Choosing N-representability conditions beyond P, Q and G: the valence electrons of the germyl radical with its Ge–H4 bond stretched to 3.00 Å

The germyl radical (GeH₃, SMILES [GeH3]), with its Ge–H4 bond stretched from 1.54 to 3.00 Å. Bond lengths in Å: Ge–H2, Ge–H3 1.54. We keep 7 electrons in 7 localized ROHF/def2-SVP orbitals of the doublet, and freeze the other 28. Filled in the mean field: 1 = σ(Ge–H2), 2 = σ(Ge–H3), 3 = sp(Ge). Half filled: 4 = s(H4). Empty: 5 = p(Ge), 6 = σ*(Ge–H2), 7 = σ*(Ge–H3).

H = Σ h_pq E_pq + ½ Σ (pq|rs)(E_pq E_rs − δ_qr E_ps), where E_pq = a_p†a_q + b_p†b_q, and a and b annihilate up and down electrons. Our bounds are for this finite model, defined by these rounded integrals, with h_pq = h_qp, (pq|rs) = (qp|rs) = (rs|pq) and all others zero. Repulsion integrals under 10 were replaced by their mean field. All energies are in millihartree.
h11 = −2334, h22 = −2334, h33 = −2139, h44 = −1508, h55 = −1962, h66 = −1762, h77 = −1762, h12 = −64, h13 = −132, h14 = 5, h16 = −72, h17 = −55, h23 = −132, h24 = 5, h26 = −55, h27 = −72, h34 = 35, h35 = −29, h36 = −105, h37 = −105, h45 = −82, h46 = 1, h47 = 1, h56 = −3, h57 = −3, h67 = −44
(11|11) = 562, (11|22) = 269, (11|33) = 279, (11|44) = 154, (11|55) = 304, (11|66) = 468, (11|77) = 286, (22|22) = 562, (22|33) = 279, (22|44) = 154, (22|55) = 304, (22|66) = 286, (22|77) = 468, (33|33) = 432, (33|44) = 193, (33|55) = 347, (33|66) = 312, (33|77) = 312, (44|44) = 612, (44|55) = 198, (44|66) = 162, (44|77) = 162, (55|55) = 361, (55|66) = 311, (55|77) = 311, (66|66) = 437, (66|77) = 297, (77|77) = 437
(13|13) = 12, (15|15) = 17, (16|16) = 113, (17|17) = 14, (23|23) = 12, (25|25) = 17, (26|26) = 14, (27|27) = 113, (35|35) = 62, (36|36) = 37, (37|37) = 37, (45|45) = 12, (56|56) = 20, (57|57) = 20, (67|67) = 18
(11|13) = 23, (11|16) = −95, (11|26) = 28, (11|27) = 39, (11|34) = −13, (11|36) = 57, (11|45) = 14, (11|67) = 23, (22|16) = 39, (22|17) = 28, (22|23) = 23, (22|27) = −95, (22|34) = −13, (22|37) = 57, (22|45) = 14, (22|67) = 23, (33|16) = 47, (33|27) = 47, (33|34) = −25, (33|45) = 17, (33|67) = −22, (44|16) = 12, (44|27) = 12, (44|34) = 42, (44|35) = 29, (44|45) = −61, (55|13) = 15, (55|16) = 38, (55|23) = 15, (55|27) = 38, (55|34) = −14, (55|36) = 14, (55|37) = 14, (55|45) = 17, (66|13) = 13, (66|16) = −68, (66|26) = 16, (66|27) = 37, (66|34) = −16, (66|36) = 34, (66|45) = 15, (66|67) = 12, (77|16) = 37, (77|17) = 16, (77|23) = 13, (77|27) = −68, (77|34) = −16, (77|37) = 34, (77|45) = 15, (77|67) = 12
(13|16) = 10, (13|36) = 18, (15|35) = 15, (15|56) = 16, (16|36) = −11, (17|67) = 12, (23|27) = 10, (23|37) = 18, (25|35) = 15, (25|57) = 16, (26|67) = 12, (27|37) = −11, (34|35) = 10, (35|56) = 16, (35|57) = 16, (36|37) = −18

How cheaply can we bound the energy E of the lowest doublet to within 2? The variational 2-RDM (two-electron reduced density matrix) lower bound, or bootstrap, is a semidefinite program. Its unknowns are the one- and two-body moments (expectation values), and it minimizes ⟨H⟩ under conditions that the true state meets. The moments that it finds, the minimizer, need not be those of any state. They can be taken real, and averaged over spin rotations. For an open shell, averaging over rotations makes the program smaller but the bound weaker. We start with the sum rules ⟨N⟩ = 7, ⟨E_pq N⟩ = 7⟨E_pq⟩ and ⟨S²⟩ = ¾, and with ⟨O†O⟩ ≥ 0 for every O that removes two electrons (the P condition), adds two (Q) or moves one (G). At each step we try further conditions, going on to larger ones, up to a limit, if none gains much. We shortlist them by their results, and from that list keep the cheapest that meets the target, or else the cheapest that gains at least half as much as the best.

For orbital 1, say, α1 = a1†a1, β1 = b1†b1, α1′ = 1 − α1, n1 = E11, m1 = 2 − n1, q1 = n1 − 1, S1 is its spin, and z1, s1 and d1 project on zero, single and double occupation. A configuration lists the number of electrons in each orbital. The upper bound comes from a truncated configuration-interaction (CI) trial state, here CISD (up to two electrons moved from 2221000), at −9339.34. Its main configurations, with their weights rounded down, are 2221000 95.8%, 2201200 1.5%, 0221020 0.92%, 2021002 0.92%, 2202100 0.10%, 1211020 0.09%. We build several such states with the help of full CI, which is affordable here, and pick one with a small error. Full CI also guides the search, by showing how much is left to gain. Numbers are computed in floating point unless they are called proved. Proved bounds are rounded outwards. Unproved energies and gains can be off by 1 in their last digit, as we round them so that they add up. Working uses the printed numbers, an expectation value given without working uses the unrounded moments, and a 0 may be a small number rounded.

Step 1. P, Q and G give −9350.05, which leaves a gap of 10.71. We show a few of the moments, rounded, in units of 10⁻⁴. We mostly pick ones that differ a lot from the trial state's, or that a test below depends on.
moment | meaning | trial state | minimizer
d7 | σ*(Ge–H3) doubly occupied | 112 | 167
n5 | electrons in p(Ge) | 331 | 1541
m3n5 | holes in sp(Ge) times electrons in p(Ge) | 634 | 1735
S4·S5 | spin correlation of s(H4) and p(Ge) | −4 | −840
S4·S7 | spin correlation of s(H4) and σ*(Ge–H3) | 0 | 52
E31 | an electron from σ(Ge–H2) to sp(Ge) | 54 | 420
E54 | an electron from s(H4) to p(Ge) | 103 | 1233
Against the trial state, the minimizer changes the terms of H that move no electrons by +44.8. Among the others, it saves most on moving an electron from s(H4) to p(Ge) (−13.0), then an electron from σ(Ge–H2) to sp(Ge) (−7.3), then an electron from σ(Ge–H3) to sp(Ge) (−7.3).

To find the numbered tests, we scan thousands of simple inequalities at the minimizer, and pick a few that it breaks, favouring short ones with a large estimated gain.

(1) The spin of s(H4) can couple to σ*(Ge–H3) only while that holds one electron, and S4·S7 is −¾ in a singlet and ¼ in a triplet. So S4·S7 ≤ ¼ s7.
⟨¼ s7 − S4·S7⟩ = ¼(10) − 52 = −49.5, which is impossible. The trial state gives 2.5.

(2) An odd number of electrons in sp(Ge), s(H4) and p(Ge) leaves a net spin. With Y = m3 − q4 − n5 and T = S3 + S4 + S5, Y + 2Tz is odd, so its square is at least 1, and averaging over rotations gives 3Y² + 4T² ≥ 3.
⟨Y²⟩ = ⟨1 + m3 + n5 + 2 z3 − s4 + 2 d5 − 2 m3q4 − 2 m3n5 + 2 q4n5⟩ = 10000 + 1541 + 1541 + 2(282) − 9644 + 2(222) − 2(202) − 2(1735) + 2(−107) = 358
⟨T²⟩ = ⟨¾ s3 + ¾ s4 + ¾ s5 + 2 S3·S4 + 2 S3·S5 + 2 S4·S5⟩ = ¾(977) + ¾(9644) + ¾(1097) + 2(−473) + 2(207) + 2(−840) = 6576.5
⟨3Y² + 4T² − 3⟩ = 3(358) + 4(6576.5) − 30000 = −2620, which is impossible. The trial state gives 492. Mixing in 2620/3112 ≈ 84% of the trial state would repair it, so alone it can close at most that much of the gap.

Erdahl's T1 condition is ⟨O†O + OO†⟩ ≥ 0 for any sum O of products of three annihilators. The three-body terms cancel. T2 is like T1, but for products of a creator followed by two annihilators. T2′ extends T2 by letting each of its two squares add its own single annihilators, on any of the same orbitals, to O. Braces limit O to some orbitals. Three sets in braces give the orbitals for each of O's three factors. Doublet or quartet limits O to that spin.
A condition's cost is its number of Lagrange multipliers: one for an equation or inequality, and r(r + 1)/2 for each spin block with r rows, which makes 3724 for P, Q and G. Its least eigenvalue is that of its matrix at the current minimizer, in the moments' units, with a row for each distinct product of operators. Its gain is the rise in the bound when we add it and solve again.
To search for good orbitals for a type of condition, we estimate the gains of many choices, solve with up to three of the most promising, and list the best. Other candidates may just take the orbitals of a numbered test. In all we solve with 18 conditions, and list 8.
condition | cost | least eigenvalue | gain
(2) alone | 1 | – | 0.35
(2) for every choice of orbitals | 35 | – | 0.40
(1) for every choice of orbitals | 42 | – | 0.27
quartet T2 on {1,2,3,6,7}†{2,6,7}{3,6,7} | 465 | −56 | 1.35
T2 on {1,3,6,7}†{3,7}{6,7} | 484 | −68 | 1.35
doublet T1 on {1,2}{6,7}{1,2,3,5,6,7} | 528 | −62 | 1.65
T2′ on {3,6,7} | 606 | −69 | 1.37
T1 on {3,5}{1,2,4}{3,6,7} | 681 | −115 | 1.46
We keep quartet T2 on {1,2,3,6,7}†{2,6,7}{3,6,7}, and the gap falls to 9.36.

Step 2.
moment | meaning | trial state | minimizer
S3·S4 | spin correlation of sp(Ge) and s(H4) | −1 | −617
S3·S7 | spin correlation of sp(Ge) and σ*(Ge–H3) | −2 | 32
S4·S5 | spin correlation of s(H4) and p(Ge) | −4 | −841
S4·S7 | spin correlation of s(H4) and σ*(Ge–H3) | 0 | 62
E54 | an electron from s(H4) to p(Ge) | 103 | 1234

(3) While σ*(Ge–H3) holds one electron, the other orbitals have spin 0 or 1, to make ½ in all. Then S7·S = ½(S² + S7² − (S − S7)²) is ¾ or −¼. So S7·S ≤ ¾ s7.
⟨S7·S⟩ = ⟨¾ s7 + S1·S7 + S2·S7 + S3·S7 + S4·S7 + S5·S7 + S6·S7⟩ = ¾(24) + 14 + 4 + 32 + 62 + 30 + 0 = 160
⟨¾ s7 − S7·S⟩ = ¾(24) − 160 = −142, which is impossible. The trial state gives 7.4.

(4) An odd number of electrons in sp(Ge), s(H4) and p(Ge) leaves a net spin. With Y = m3 − q4 − n5 and T = S3 + S4 + S5 − 2 S7, Y + 2Tz is odd, so 3Y² + 4T² ≥ 3.
⟨Y²⟩ = ⟨1 + m3 + n5 + 2 z3 − s4 + 2 d5 − 2 m3q4 − 2 m3n5 + 2 q4n5⟩ = 10000 + 1538 + 1562 + 2(252) − 9634 + 2(215) − 2(189) − 2(1728) + 2(−118) = 330
⟨T²⟩ = ⟨¾ s3 + ¾ s4 + ¾ s5 + 3 s7 + 2 S3·S4 + 2 S3·S5 − 4 S3·S7 + 2 S4·S5 − 4 S4·S7 − 4 S5·S7⟩ = ¾(1035) + ¾(9634) + ¾(1133) + 3(24) + 2(−617) + 2(214) − 4(32) + 2(−841) − 4(62) − 4(30) = 5939.5
⟨3Y² + 4T² − 3⟩ = 3(330) + 4(5939.5) − 30000 = −5252, which is impossible. The trial state gives 636.

We solve with 15 conditions, and list 8.
condition | cost | least eigenvalue | gain
(4) alone | 1 | – | 0.37
(3) for every choice of orbitals | 7 | – | 0.66
T1 on {3,4}{4,5}{1,3,5} | 130 | −155 | 1.07
T2′ on {6,7}†{3}{3,6,7} | 146 | −38 | 0.48
doublet T1 on {1,2}{6,7}{1,2,3,5,6,7} | 528 | −65 | 1.55
T2′ on {3,6,7} | 606 | −57 | 0.72
doublet T1 on {3,5}{1,2,3}{2,3,6,7} | 630 | −78 | 1.83
quartet T2 on {1,2,3,4,5,6}†{1,4,5}{3,4,5} | 666 | −177 | 0.90
We keep T1 on {3,4}{4,5}{1,3,5}, and the gap falls to 8.29.

Step 3.
moment | meaning | trial state | minimizer
d7 | σ*(Ge–H3) doubly occupied | 112 | 152
n5 | electrons in p(Ge) | 331 | 1505
S3·S7 | spin correlation of sp(Ge) and σ*(Ge–H3) | −2 | 31
S4·S5 | spin correlation of s(H4) and p(Ge) | −4 | −565
E54 | an electron from s(H4) to p(Ge) | 103 | 1112

(5) The spin of sp(Ge) can couple to σ*(Ge–H3) only while that holds one electron. So S3·S7 ≤ ¼ s7.
⟨¼ s7 − S3·S7⟩ = ¼(22) − 31 = −25.5, which is impossible. The trial state gives 4.

We can ask that a few orbitals have a positive reduced density matrix, with only the electron numbers and spins that the other orbitals can complete. Its higher moments are new unknowns, shared with any other condition on those orbitals. A density matrix has a row for each allowed state. Higher moments are chosen to make the least eigenvalue as large as possible, even where kept conditions share them.
We solve with 27 conditions, and list 11.
condition | cost | least eigenvalue | gain
(5) alone | 1 | – | 0.21
density matrix of {3,7} | 15 | −14 | 0.27
T2 on {7}†{3,5}{1,5,7} | 81 | −60 | 0.41
T1 on {2,7}{2,3,5}{3,5,7} | 181 | −57 | 0.94
T2′ on {1,3,6}†{6}{1,3} | 192 | −39 | 0.57
T2′ on {2,3,7} | 606 | −64 | 0.81
doublet T1 on {2,5}{1,2,3}{2,3,6,7} | 630 | −77 | 1.13
T1 on {1,2,3,6,7} | 875 | −62 | 1.89
density matrix of {1,3,6,7} | 943 | −1.9 | 2.93
quartet T2 on {1,2,3,5,7} | 1275 | −42 | 0.64
doublet T1 on {1,5,7}{1,2,5,6}{2,3,5,6,7} | 1711 | −82 | 2.30
We keep T1 on {1,2,3,6,7}, and the gap falls to 6.40.

Step 4.
moment | meaning | trial state | minimizer
d6 | σ*(Ge–H2) doubly occupied | 112 | 145
n5 | electrons in p(Ge) | 331 | 1159
S4·S5 | spin correlation of s(H4) and p(Ge) | −4 | −394
E31 | an electron from σ(Ge–H2) to sp(Ge) | 54 | 335
E54 | an electron from s(H4) to p(Ge) | 103 | 877
Against the trial state, the minimizer changes the terms of H that move no electrons by +29.3. Among the others, it saves most on moving an electron from s(H4) to p(Ge) (−7.4), then an electron from σ(Ge–H2) to sp(Ge) (−5.5), then an electron from σ(Ge–H3) to sp(Ge) (−4.9).

(6) An odd number of electrons in p(Ge) leaves a net spin. With Y = n5 − 1 and T = S5 − 2 S6 − 2 S7, Y + 2Tz is odd, so 3Y² + 4T² ≥ 3.
⟨Y²⟩ = ⟨1 − n5 + 2 d5⟩ = 10000 − 1159 + 2(212) = 9265
⟨T²⟩ = ⟨¾ s5 + 3 s6 + 3 s7 − 4 S5·S6 − 4 S5·S7 + 8 S6·S7⟩ = ¾(734) + 3(20) + 3(24) − 4(17) − 4(21) + 8(−9) = 458.5
⟨3Y² + 4T² − 3⟩ = 3(9265) + 4(458.5) − 30000 = −371, which is impossible. The trial state gives 69.

(7) This tests the amplitude for moving an electron from σ(Ge–H2) to sp(Ge) with the T2 operators u = b1†a1a3 and v = b3†a1a3, writing (u,v) for ⟨u†v + vu†⟩.
(u,u) = ⟨α1β1′α3 + α1′β1α3′⟩ = ⟨½ m1 − z1 + ⅔ S1·S3⟩ = ½(380) − 137 + ⅔(−7) ≈ 48
(v,v) = ⟨α1α3β3′ + α1′α3′β3⟩ = ⟨½ m3 − z3 + ⅔ S1·S3⟩ = ½(1183) − 247 + ⅔(−7) ≈ 340
(u,v) = ⟨−b3†b1 + b3†b1α1′ + b3†b1α3′⟩ = ⟨−½ E31 + ½ m3E31 + ½ E31m1⟩ = −½(335) + ½(−20) + ½(34) = −160.5
For O = 2u + v, (O,O) = 4(48) + 340 + 4(−160.5) = −110, which is impossible. The trial state gives 14.7.

We solve with 18 conditions, and list 9.
condition | cost | least eigenvalue | gain
(7) with any coefficients | 3 | −23 | 0.15
(7) for every choice of orbitals | 42 | – | 0.12
T2′ on {1,3} | 81 | −23 | 0.15
(6) for every choice of orbitals | 105 | – | 0.04
density matrix of {1,3,6,7} | 943 | −0.97 | 1.60
quartet T2 on {3,6,7}†{1,3,4,5,6}{2,3,4,5,6} | 1035 | −38 | 0.58
T2′ on {1,2,3,5}†{2,5,6}{2,5,6} | 1159 | −49 | 1.06
doublet T1 on {3,5}{1,2,3,4}{3,4,6,7} | 1275 | −69 | 1.11
T2 on {1,3}†{3,6,7}{1,2,3,4,7} | 1678 | −39 | 0.49
We keep the density matrix of {1,3,6,7}, and the gap falls to 4.80.

Step 5.
moment | meaning | trial state | minimizer
n5 | electrons in p(Ge) | 331 | 929
S4·S5 | spin correlation of s(H4) and p(Ge) | −4 | −292
E31 | an electron from σ(Ge–H2) to sp(Ge) | 54 | 231
E32 | an electron from σ(Ge–H3) to sp(Ge) | 54 | 252
E54 | an electron from s(H4) to p(Ge) | 103 | 709

(8) This tests the amplitude for moving an electron from σ(Ge–H2) to sp(Ge) with the T2 operators u = b1†a1a3, v = b3†a1a3, w = b2†a1a3 and x = b1†a2a3.
(u,u) = ⟨α1β1′α3 + α1′β1α3′⟩ = ⟨½ m1 − z1 + ⅔ S1·S3⟩ = 37
(v,v) = ⟨α1α3β3′ + α1′α3′β3⟩ = ⟨½ m3 − z3 + ⅔ S1·S3⟩ = 228
(w,w) = ⟨α1β2′α3 + α1′β2α3′⟩ = ⟨½ m2 − ¼ m1m2 + ¼ m1m3 − ¼ m2m3 + ⅓ S1·S2 + ⅓ S1·S3 + ⅓ S2·S3⟩ = 102
(x,x) = ⟨β1′α2α3 + β1α2′α3′⟩ = ⟨½ m1 − ¼ m1m2 − ¼ m1m3 + ¼ m2m3 + ⅓ S1·S2 + ⅓ S1·S3 + ⅓ S2·S3⟩ = 190
(u,v) = ⟨−b3†b1 + b3†b1α1′ + b3†b1α3′⟩ = ⟨−½ E31 + ½ m3E31 + ½ E31m1⟩ = −86
(u,w) = ⟨−b2†b1 + b2†b1α1′ + b2†b1α3′⟩ = ⟨−½ E21 + ½ E21m1 + ⅓ E21m3 − ⅙ E23E31⟩ = 4
(u,x) = ⟨a2†a1β1′ − a2†a1α3′⟩ = ⟨½ E21m1 − ⅙ E21m3 − ⅙ E23E31⟩ = −8
(v,w) = ⟨−b3†b2 + b3†b2α1′ + b3†b2α3′⟩ = ⟨−½ E32 + ½ m3E32 + ⅓ E32m1 − ⅙ E31E12⟩ = −111
(v,x) = ⟨−a2†b3†b1a1⟩ = ⟨−½ E21E31⟩ = −10
(w,x) = ⟨−a2†b2†b1a1⟩ = ⟨−½ E21²⟩ = −22
For O = 6u + 4v + 3w + x, (O,O) = 36(37) + 16(228) + 9(102) + 190 + 48(−86) + 36(4) + 12(−8) + 24(−111) + 8(−10) + 6(−22) = −868, which is impossible. The trial state gives 488.

We solve with 24 conditions, and list 11.
condition | cost | least eigenvalue | gain
T2 on {5,7}†{5,7}{1,3,7} | 308 | −48 | 0.16
T2 on {1,2,3} | 423 | −21 | 0.21
doublet T1 on {4,5}{1,2,4}{3,4,7} | 435 | −61 | 0.39
T2′ on {5,7}†{5,7}{1,3,7} | 520 | −50 | 0.16
density matrix of {1,2,3,7} | 943 | −1.2 | 1.81
quartet T2 on {1,2,3,4,6}†{1,3,4,7}{2,3,4,7} | 1275 | −31 | 0.42
doublet T1 on {3,5}{1,2,3,4}{3,4,6,7} | 1275 | −66 | 0.76
T1 on {1,4,5,7}{2,3,4,5}{2,3,4,5} | 1411 | −72 | 0.89
T1 on {1,2,3,4,5,7} | 2695 | −83 | 1.20
quartet T2 on {1,2,3,5,6,7}†{1,3,4,5,7}{2,3,4,5,7} | 4095 | −51 | 0.91
T2′ on {2,3,4,5,7}†{4,5,7}{2,4,5,7} | 4120 | −98 | 0.74
We keep the density matrix of {1,2,3,7}, and the gap falls to 2.99.

Step 6.
moment | meaning | trial state | minimizer
S3·S4 | spin correlation of sp(Ge) and s(H4) | −1 | −128
S4·S5 | spin correlation of s(H4) and p(Ge) | −4 | −143
S4·S6 | spin correlation of s(H4) and σ*(Ge–H2) | 0 | 24
S4·S7 | spin correlation of s(H4) and σ*(Ge–H3) | 0 | 30
E54 | an electron from s(H4) to p(Ge) | 103 | 414

(9) Let T = S3 + S4 + S5, the spin of sp(Ge), s(H4) and p(Ge), and R = S − T. They must couple to spin ½, so T·S = ½(S² + T² − R²) is 0 if T² = 0, and otherwise has these ranges: T² = ¾, −¼ to ¾; T² = 2, −½ to 1; T² = 15/4, −¾ to 5/4. So T² − T·S ≥ 0.
⟨T·R⟩ = ⟨S1·S3 + S2·S3 + S3·S6 + S3·S7 + S1·S4 + S2·S4 + S4·S6 + S4·S7 + S1·S5 + S2·S5 + S5·S6 + S5·S7⟩ = −9 + (−10) + (−2) + (−2) + (−1) + (−3) + 24 + 30 + 3 + 10 + 3 + 7 = 50
With T·S = T² + T·R, ⟨T² − T·S⟩ = ⟨−T·R⟩ = −50, which is impossible. The trial state gives 19.4. So alone it can close at most 50/69.4 ≈ 72% of the gap.

We solve with 14 conditions, and list 9.
condition | cost | least eigenvalue | gain
(9) alone | 1 | – | 0.11
(9) for every choice of orbitals | 35 | – | 0.11
density matrices of {1,2,4}, {1,4,6}, {2,3,4} and {2,4,7} | 420 | −3.4 | 0.27
T2 on {1,2,3,5}†{4,5}{2,3,4} | 1200 | −47 | 0.15
T2′ on {2,3,4,5} | 2928 | −61 | 0.22
T2′ on {1,2,3,4,5}†{2,3,4}{2,3,4,5} | 4120 | −63 | 0.32
all of T1 | 6958 | −54 | 1.06
quartet T2 on {1,2,3,4,5,6}†{1,3,4,5,6,7}{2,3,4,5,6,7} | 8001 | −37 | 0.53
T2 on {1,2,3,4,5}†{2,3,4}{1,4,5,7} | 8210 | −56 | 0.38
We keep all of T1, and the gap falls to 1.93.

These six additions cost 10314, and meet the target. Leaving out each addition in turn would lose 0.00, 0.00, 0.00, 0.46, 0.83 and 1.06. So T1 on {1,2,3,6,7}, the costliest that the target can spare, could now be dropped, which would save 875 and leave a gap of 1.93. For comparison, P, Q and G would leave 3.72 with all of T1 at a cost of 6958, or 1.34 with all of T2′ at a cost of 74781.

For the member of the multiplet with Sz = S, which S₊ annihilates, instead of the average over rotations, P, Q and G alone would cost 10675 and leave an energy gap of 8.26.

For the conditions that we kept, the Lagrange multipliers write H as a constant plus terms with nonnegative expectation values (a sum-of-squares certificate, too long to print). Rounding them and the trial state, checking in exact arithmetic and rounding the result outwards proves −9341.27 ≤ E ≤ −9339.34.
Evaluating the certificate in the trial state shows where the remaining gap is, rounded so as to add up: 0.17 in P, 0.34 in Q, 0.50 in G, 0.01 in quartet T2 on {1,2,3,6,7}†{2,6,7}{3,6,7}, 0.21 in the density matrix of {1,3,6,7}, 0.31 in the density matrix of {1,2,3,7} and 0.39 in all of T1. The other conditions have under 0.01 each. Full CI gives −9340.49, so 1.15 of the gap is the trial state's own error.